Bottom of the lowest band, from local energies, in a rhombohedral lattice with space group R3̄

A particle in the infinite continuum has H = −∇² + V, where

V = 0.3 C₁ − 0.2 C₂
C₁ = cos(x + z) + cos(y − z) + cos(x − y − z)
C₂ = cos(2x − y + 3z) + cos(x − 2y − 3z) + cos(x + y − 3z)

The coordinates are the phases bᵢ·r of the conventional cell's reciprocal basis, so ∇² = ∂x² + ∂x∂y + ∂y² + 0.25∂z², with energies in units of ħ²b₁²/2m. Reciprocal vectors G = (h, j, l) have integer entries with j + l − h divisible by 3, and |G|² = h² + hj + j² + 0.25l². Bound the least energy E₀, which is measured from V's mean.

Bounds are rounded outwards (lower ones down, upper ones up). Percentages come from the printed numbers.

Term by term V ≥ −(0.3×3 + 0.2×3) = −1.5, and subdividing the cell proves V ≥ v = −1.11. To improve on E₀ ≥ −1.11, write H = (∇ + ∇S)†·(∇ + ∇S) + ε, with S real and periodic. Here ε = V + ∇²S − |∇S|² is the local energy of exp(−S). The first term is nonnegative and annihilates exp(−S), so min ε ≤ E₀ ≤ max ε (Barta).

Build S from C₁ and C₂. Each symmetrized wave C below has −∇²C = tC, so its coefficient in ∇Cᵢ·∇Cⱼ is that in CᵢCⱼ times (tᵢ + tⱼ − t)/2.

wave | t | size at most
C₁ | 1.25 | 3
C₂ | 5.25 | 3
C₃ = cos(x − 2z) + cos(y + 2z) + cos(x − y + 2z) | 2 | 3
C₄ = cos(2x − y) + cos(x − 2y) + cos(x + y) | 3 | 3
C₅ = cos(2x + 2z) + cos(2y − 2z) + cos(2x − 2y − 2z) | 5 | 3
C₆ = cos(x + 4z) + cos(y − 4z) + cos(x − y − 4z) | 5 | 3
C₇ = cos(3x − 2y + 2z) + cos(2x + y − 2z) + cos(x − 3y − 2z) | 8 | 3
C₈ = cos(2x − 4z) + cos(2y + 4z) + cos(2x − 2y + 4z) | 8 | 3
C₉ = cos 3x + cos 3y + cos(3x − 3y) | 9 | 3
C₁₀ = cos(3x − y + 4z) + cos(2x − 3y − 4z) + cos(x + 2y − 4z) | 11 | 3
C₁₁ = cos(2x − y − 6z) + cos(x − 2y + 6z) + cos(x + y + 6z) | 12 | 3
C₁₂ = cos(4x − 2y + 6z) + cos(2x − 4y − 6z) + cos(2x + 2y − 6z) | 21 | 3

C₁² = 3/2 + C₃ + C₄ + (1/2) C₅, so |∇C₁|² = 15/8 + (1/4) C₃ − (1/4) C₄ − (5/8) C₅
C₁C₂ = (1/2) C₃ + (1/2) C₅ + (1/2) C₆ + (1/2) C₇ + (1/2) C₈ + (1/2) C₁₀, so ∇C₁·∇C₂ = (9/8) C₃ + (3/8) C₅ + (3/8) C₆ − (3/8) C₇ − (3/8) C₈ − (9/8) C₁₀
C₂² = 3/2 + C₉ + C₁₁ + (1/2) C₁₂, so |∇C₂|² = 63/8 + (3/4) C₉ − (3/4) C₁₁ − (21/8) C₁₂

For S = s₁C₁ + s₂C₂, ε has mean −1.875 s₁² − 7.875 s₂², and its terms include C₁ times 0.3 − 1.25 s₁ and C₂ times −0.2 − 5.25 s₂.

The coefficients 0.24 and −4/105 would make ∇²S cancel V. Tuned for a term-by-term estimate, S = 0.24 C₁ − 0.038 C₂ gives
ε = −0.1193715 − 0.0005 C₂ + 0.00612 C₃ + 0.0144 C₄ + 0.04284 C₅ + 0.00684 C₆ − 0.00684 C₇ − 0.00684 C₈ − 0.001083 C₉ − 0.02052 C₁₀ + 0.001083 C₁₁ + 0.0037905 C₁₂.
The waves add up to at most 0.3326 in size, so E₀ ≥ −0.452.

Tuned for the true minimum, S = 0.19 C₁ − 0.037 C₂ gives
ε = −0.078468375 + 0.0625 C₁ − 0.00575 C₂ + 0.0067925 C₃ + 0.009025 C₄ + 0.027835 C₅ + 0.0052725 C₆ − 0.0052725 C₇ − 0.0052725 C₈ − 0.00102675 C₉ − 0.0158175 C₁₀ + 0.00102675 C₁₁ + 0.003593625 C₁₂.
At (0, 0, π/2), ε ≈ −0.204, and subdivision proves −0.225 ≤ ε ≤ 0.18 everywhere.

Since min ε is concave in S, it can be maximized numerically, and then proved by subdivision. The listed waves join S in order of their terms' sizes in the last ε above. The shortfall is measured from the upper end of −0.11412 ≤ E₀ ≤ −0.11411, which Ritz's method and a Schur complement give in 483 fully symmetric functions (the ground state is positive, so it has that symmetry).

waves in S | rounded coefficients of C₁, C₂ | E₀ ≥ | relative shortfall | time
C₁ and C₂ | 0.19, −0.036 | −0.224 | 96% | 0.1 s
+ C₅, C₁₀ | 0.22, −0.036 | −0.160 | 40% | 0.8 s
+ C₃, C₄, C₆ | 0.22, −0.037 | −0.147 | 29% | 0.9 s
+ C₇, C₈, C₉, C₁₁, C₁₂ | 0.23, −0.038 | −0.129 | 13% | 0.9 s
+ 12 more from the previous row's ε | 0.23, −0.038 | −0.1173 | 2.8% | 1.2 s

Add one wave to C₁ and C₂ and optimize again, for six of the ten others. C₃ with a rounded coefficient of 0.0034 gives E₀ ≥ −0.220 (removing 3.6% of the shortfall), C₄ with −0.0020 gives −0.221 (2.7%), C₅ with 0.0066 gives −0.177 (43%) and C₁₀ with −0.00065 gives −0.216 (7.3%). C₆ and C₇ each remove little or nothing.

Second-order perturbation theory gives −0.3²×(3/2)/1.25 − 0.2²×(3/2)/5.25 ≈ −0.11943, which is provably too low, by about 4.7% of |E₀|.